Weighted clusters for a compass-type model on a bond-depleted square lattice, K = (1, 0.5)

Spins 1/2 with Pauli matrices σ = (X, Y, Z) sit on an infinite square lattice with 1/5 of its bonds removed. Its 2D cell has five sites (A, B1 to B4), and B2(−1,0) is B2 shifted by (−1,0) cells. Each cell's eight bonds form two symmetry classes:
class 1, K₁ = 1: x-bonds A–B2(−1,0), A–B4(0,−1); y-bonds A–B1, A–B3(−1,−1) (making four-arm stars)
class 2, K₂ = 0.5: x-bonds B1–B2, B3–B4; y-bonds B1–B4, B2–B3 (making squares)
H = Σ K σᵞᵢσᵞⱼ counts each bond once. Here γ is the bond's own axis. Bound the ground-state energy per site, e.

Bounds are rounded outwards (lower ones down, upper ones up). Gaps and percentages come from the printed numbers.

Let k₁, k₂ be the means of ⟨σᵞσᵞ⟩ over each class. Then e = 0.8 k₁ + 0.4 k₂. A symmetry that permutes the bonds' axes permutes X, Y and Z with them, by a rotation that includes time reversal if the permutation is odd. A site's half of its bonds splits by axis into anticommuting sums, with norms (1, 1) at A and (0.25, 0.75) at B1. Their squares add, so e ≥ −(1/5)√(1² + 1²) − (4/5)√(0.25² + 0.75²) ≥ −0.9153.

Any state bounds e from above. These repeat a unit along the given cell vectors, perhaps with commuting or disjoint gates on top, so that interval arithmetic can evaluate them on the infinite lattice.
optimized unit | repeated by | e ≤
five unentangled spins | (1,0) (0,1) | −0.6660
five spins with 8 commuting gates exp(−iθSᶻSᶻ), one a bond, in local axes | (1,0) (0,1) | −0.6989
one 15-site cluster | (1,0) (0,3) | −0.7083
one 15-site cluster joined by three 4-site gates | (1,0) (0,3) | −0.7197

For Anderson's cluster bound, spread one cell's total couplings, 4 for k₁ and 2 for k₂, over the matching terms in a cluster, to make an operator W. Averaged over its symmetry copies, ⟨W⟩ = 5e in the ground state, so e ≥ λ/5 for its lowest eigenvalue λ. The weights can be tuned, and other terms added with weights that cancel over equivalent places, since neither changes that average. These are six of 47 clusters tried with tuned weights, each the best trade-off of bound and simplicity in its size range, except IV, picked as a weaker contrast:
I, B1 with its three neighbours and one further site: B1, A, B2, B4, B2(−1,0)
II, B1 with its three neighbours and three further sites: B1, A, B2, B4, B3, B2(−1,0), B3(−1,−1)
III, B1 with its three neighbours and five further sites: B1, A, B2, B4, B3, A(1,0), B4(0,−1), B3(−1,−1), B3(0,−1)
IV, A with its four neighbours and four further sites: A, B1, B2(−1,0), B4(0,−1), B3(−1,−1), B4, B1(−1,0), B3(0,−1), B2(−1,−1)
V, B1 with its three neighbours and seven further sites: B1, A, B2, B4, B3, A(1,0), B2(−1,0), B4(0,−1), A(0,1), B3(−1,−1), B3(−1,0)
VI, A with its four neighbours and eight further sites: A, B1, B2(−1,0), B4(0,−1), B3(−1,−1), B4, B1(−1,0), B3(0,−1), B2(−1,−1), B2, B1(0,−1), B3(−1,0), B4(−1,−1)

The table has certified lower bounds on e, with the number of free weights in brackets. The gap is from a row's best bound to the best trial state's energy, relative to that energy's magnitude, 0.7197.
cluster | sites | bonds by class | equal weights | tuned weights | added pair terms | added four-site terms | gap | seconds
I | 5 | 2+2 | −0.8229 | −0.8070 (2) | −0.8070 (6) | none free | 12% | 0.1
II | 7 | 3+4 | −0.8339 | −0.7875 (5) | −0.7875 (21) | not run | 9.4% | 0.2
III | 9 | 5+5 | −0.7994 | −0.7738 (8) | −0.7693 (51) | not run | 6.9% | 2
IV | 9 | 4+4 | −0.9657 | none free | none free | not run | 34% | <0.1
V | 11 | 7+5 | −0.7910 | −0.7576 (10) | −0.7530 (99) | not run | 4.6% | 23
VI | 13 | 4+8 | −0.7989 | −0.7530 (1) | −0.7530 (6) | not run | 4.6% | 20
On V, tuned weights close 47% of the gap from −0.7910 and added pair terms 6.5%. The 7 sites of II beat the 9 of IV by 0.1782.

Number the sites of V from 1 to 11. Each row's terms share its weight evenly.
for | terms | equal weight | mean in a ground state of that W | tuned weight
k₁ | 1–2 | 4/7 | −0.620 | 1.34
k₁ | 2–7 | 4/7 | −0.540 | 1.11
k₁ | 2–8 | 4/7 | −0.643 | 0.62
k₁ | 2–10 | 4/7 | −0.704 | 0.54
k₁ | 3–6 | 4/7 | −0.919 | 0.11
k₁ | 4–9 | 4/7 | −0.622 | 0.2
k₁ | 9–11 | 4/7 | −0.765 | 0.08
k₂ | 1–3 | 0.4 | −0.604 | 0.8
k₂ | 1–4 | 0.4 | −0.473 | 0.35
k₂ | 3–5 | 0.4 | −0.365 | 0.28
k₂ | 4–5 | 0.4 | −0.800 | 0.17
k₂ | 7–11 | 0.4 | −0.768 | 0.4
Equal weights let k₁ be −0.919 on 3–6 but −0.540 on the equivalent 2–7. Tuning gives these two terms the weights 0.11 and 1.1, and both means become −0.649 in a mixture of the tuned W's lowest states. With these rounded weights, interval Cholesky factorization proves W ≥ −3.7878, so e ≥ −0.7576.

The best lower bound is the table's entry for V with added pair terms, whose certificate isn't printed. So −0.7530 ≤ e ≤ −0.7197, which is 0.0537 to 0.0870 below the unentangled state's −0.6660. Diagonalizing 10 sites with periods (1,1) (1,−1) gives an uncertified −0.7326.
uncertified mean | optimum of cluster V | best trial state | difference × coefficient in e
k₁ | −0.6491 | −0.6321 | 0.0136
k₂ | −0.5843 | −0.5352 | 0.0196
The last column adds up to 0.0332, which differs from cluster V's gap of 0.0333 owing to rounding.

Retuning cluster V, without added terms, at other values of K₂ gives these bounds, beside its uncertified means:
K₂ | e ≥ | k₁ | k₂
−0.1 | −0.5812 | −0.69 | 0.36
0.1 | −0.5812 | −0.69 | −0.36
0.3 | −0.6641 | −0.66 | −0.57
0.7 | −0.8540 | −0.64 | −0.61
0.9 | −0.9524 | −0.63 | −0.62
1.3 | −1.1530 | −0.62 | −0.63
Used as a trial state at another K₂, the original ground state has energy e + (0.8 k₂)(K₂ − 0.5), which can't be below that row's bound. Since e ≤ −0.7197, K₂ = 1.3 gives k₂ ≥ (−1.1530 + 0.7197)/0.64 ≥ −0.678 and K₂ = 0.1 gives k₂ ≤ (−0.5812 + 0.7197)/(−0.32) ≤ −0.432.